First hole band in a continuum model of alternately twisted trilayer MoS₂ at 3.7°

Take a moiré period of 4.9 nm and a mass of 0.55 mₑ, rounded so that a wave p = (h, j), in reciprocal vectors 60° apart, costs 152|p|² = 152(h² + hj + j²) meV. Summing over g = (1, 0), (−1, 1), (0, −1), and with illustrative couplings, one valley's holes see −22 Σ cos(g·r + 145°) in layer 1, −44 Σ cos(g·r − 145°) in layer 2 and −22 Σ cos(g·r + 145°) in layer 3. Tunnelling out of layer 2 multiplies by −9 Σ exp(iq·r), over q = (−1/3, −1/3), (2/3, −1/3), (−1/3, 2/3). Bloch vector k has p = k + G + K in layers 1 and 3 and k + G − K in layer 2, with K = (1/3, 1/3). G is any reciprocal vector. With bands E₁(k) ≤ E₂(k) ≤ …, bound the first one's width W and the gap Δ = min E₂ − max E₁, and test whether the band is topological.

Bounds not marked as approximate are rounded outwards (lower ones down, upper ones up), scaled squared distances up and margins down. Percentages and bounds on W and Δ come from the printed numbers.

The potential is at least −119.7 and the tunnelling at most 38.2 in norm, so H ≥ 152|p|² − 157.9. Using that on the waves beyond a cutoff, in the Schur complement, gives a lower matrix to set against Ritz's. At Γ and ±K, combine each wave with its turns by 120°, which takes (1, 0) to (−1, 1), and by 240°, weighted by 1, ωᵐ and ω²ᵐ, with ω = exp(2πi/3). H conserves this rotation index m, and the waves with |p|² ≤ 1/3 give these small matrices:

k | m | layer: diagonal entry | size of coupling | lowest level ≤ | with more waves
Γ | 0 | 1: 152/3 − 22 cos 145° ≈ 68.69; 2: 152/3 − 44 cos 145° ≈ 86.71; 3: 152/3 − 22 cos 145° ≈ 68.69 | 18, 18 | 50.7 | [47.7, 47.8]
Γ | 1 | 1: 152/3 − 22 cos 265° ≈ 52.58; 2: 152/3 − 44 cos 265° ≈ 54.50; 3: 152/3 − 22 cos 265° ≈ 52.58 | 9, 9 | 40.8 | [37.0, 37.1]
Γ | 2 | 1: 152/3 − 22 cos 25° ≈ 30.73; 2: 152/3 − 44 cos 25° ≈ 10.79; 3: 152/3 − 22 cos 25° ≈ 30.73 | 9, 9 | 4.6 | [−4.0, −3.9]
K | 0 | 1: 152/3 − 22 cos 145° ≈ 68.69; 2: 0; 3: 152/3 − 22 cos 145° ≈ 68.69 | 9√3, 9√3 | −6.4 | [−23.3, −23.2]
K | 1 | 1: 152/3 − 22 cos 25° ≈ 30.73; 3: 152/3 − 22 cos 25° ≈ 30.73 | 0 | 30.8 | [25.6, 25.7]
K | 2 | 1: 152/3 − 22 cos 265° ≈ 52.58; 3: 152/3 − 22 cos 265° ≈ 52.58 | 0 | 52.6 | [48.3, 48.4]
−K | 0 | 1: 0; 2: 152/3 − 44 cos 145° ≈ 86.71; 3: 0 | 9√3, 9√3 | −5.2 | [−9.5, −9.4]
−K | 1 | 2: 152/3 − 44 cos 25° ≈ 10.79 | – | 10.8 | [−2.3, −2.2]
−K | 2 | 2: 152/3 − 44 cos 265° ≈ 54.502 | – | 54.6 | [47.8, 47.9]

In the whole zone |k| ≤ 1/√3, and one lower matrix serves for all levels below 29 if the omitted waves lie higher:

waves | omitted waves at least | upper − lower for E₁ and E₂ at the corners
36 | 152(√(13/3) − 1/√3)² − 157.9 ≈ 186 | up to about 0.75
63 | 152(√(19/3) − 1/√3)² − 157.9 ≈ 414 | up to about 0.057
108 | 152(√(31/3) − 1/√3)² − 157.9 ≈ 899 | up to about 0.00034

The rotations and a mirror with complex conjugation leave 1/6 of the zone, a triangle with corners Γ = (0, 0), K′ = (2/3, −1/3) and K = (1/3, 1/3) (K′ is equivalent to −K). Cut it into cells, and let μ ≤ E₁ be the lower matrix's least eigenvalue. For any point c, μ − 152|k − c|² is concave in k, so its least value at the corners bounds the whole cell. With rounded entries, four triangles give E₁ ≥ −26.5:

corners | μ there | c | 152 × squared distance to c | least difference
Γ, (1/3, −1/6), (1/6, 1/6) | −4.0, −7.2, −14.8 | (0.2, 0.1) | 10.7, 8.2, 0.6 | −15.4
(1/6, 1/6), (1/3, −1/6), K | −14.8, −7.2, −23.3 | (0.33, 0.19) | 4.8, 19.2, 3.2 | −26.5
(1/3, −1/6), (1/2, 0), K | −7.2, −15.1, −23.3 | (0.33, 0.19) | 19.2, 5.0, 3.2 | −26.5
(1/3, −1/6), K′, (1/2, 0) | −7.2, −9.5, −15.1 | (0.53, −0.09) | 9.1, 6.8, 1.0 | −16.3

From above, freeze each cell's lowest state at its centre. Its energy is convex in k, so the corners prove E₁ ≤ 4.7:

corners | frozen state's energy there
Γ, (1/3, −1/6), (1/6, 1/6) | 2.6, −2.5, −8.6
(1/6, 1/6), (1/3, −1/6), K | −14.1, 4.7, −18.9
(1/3, −1/6), (1/2, 0), K | 4.4, −14.4, −18.6
(1/3, −1/6), K′, (1/2, 0) | −2.8, −2.9, −8.1

E₂ is bounded from below like E₁, after adding to the lower matrix a large multiple of the projector on the centre's lowest state, which has rank one. Conversely, E₁ ≤ −23.204 at K, E₁ ≥ −3.940 at Γ and E₂ ≤ −4.932 at K′, so Δ ≤ −0.992 and W ≥ 19.264. The slack is the distance to that, as a share of it. Now bisect the worst cell repeatedly, each half keeping its parent's bound if that is better. Here the corner values and distances aren't rounded.

triangles, at most | min E₁ ≥ | max E₁ ≤ | min E₂ ≥ | W ≤ | slack | time
4 | −26.4 | 4.7 | −6.6 | 31.1 | 61% | 0.4 s
16 | −23.3 | −2.7 | −5.0 | 20.6 | 6.9% | 1.6 s
64 | −23.216 | −3.939 | −4.933 | 19.277 | 0.067% | 2.3 s

So 19.264 ≤ W ≤ 19.277 and −0.994 ≤ Δ ≤ −0.992 meV. The bands overlap in energy, so these bounds don't show that band 1 is separate, or decide its Chern number.

As the bias (half of which is added to layer 1, and half taken from the last layer) varies from its 0 meV, these are the lowest state's m and the least margin by which it lies below the next:

bias | Γ | K | −K
0 | 2, by 31 | 0, by 48 | 0, by 4.5
5 | 2, by 29 | 0, by 47 | 0, by 6.6
15 | 2, by 25 | 0, by 42 | 0, by 12
40 | 2, by 15 | 0, by 30 | 0, by 24
80 | 2, by 16 | 0, by 10 | 0, by 44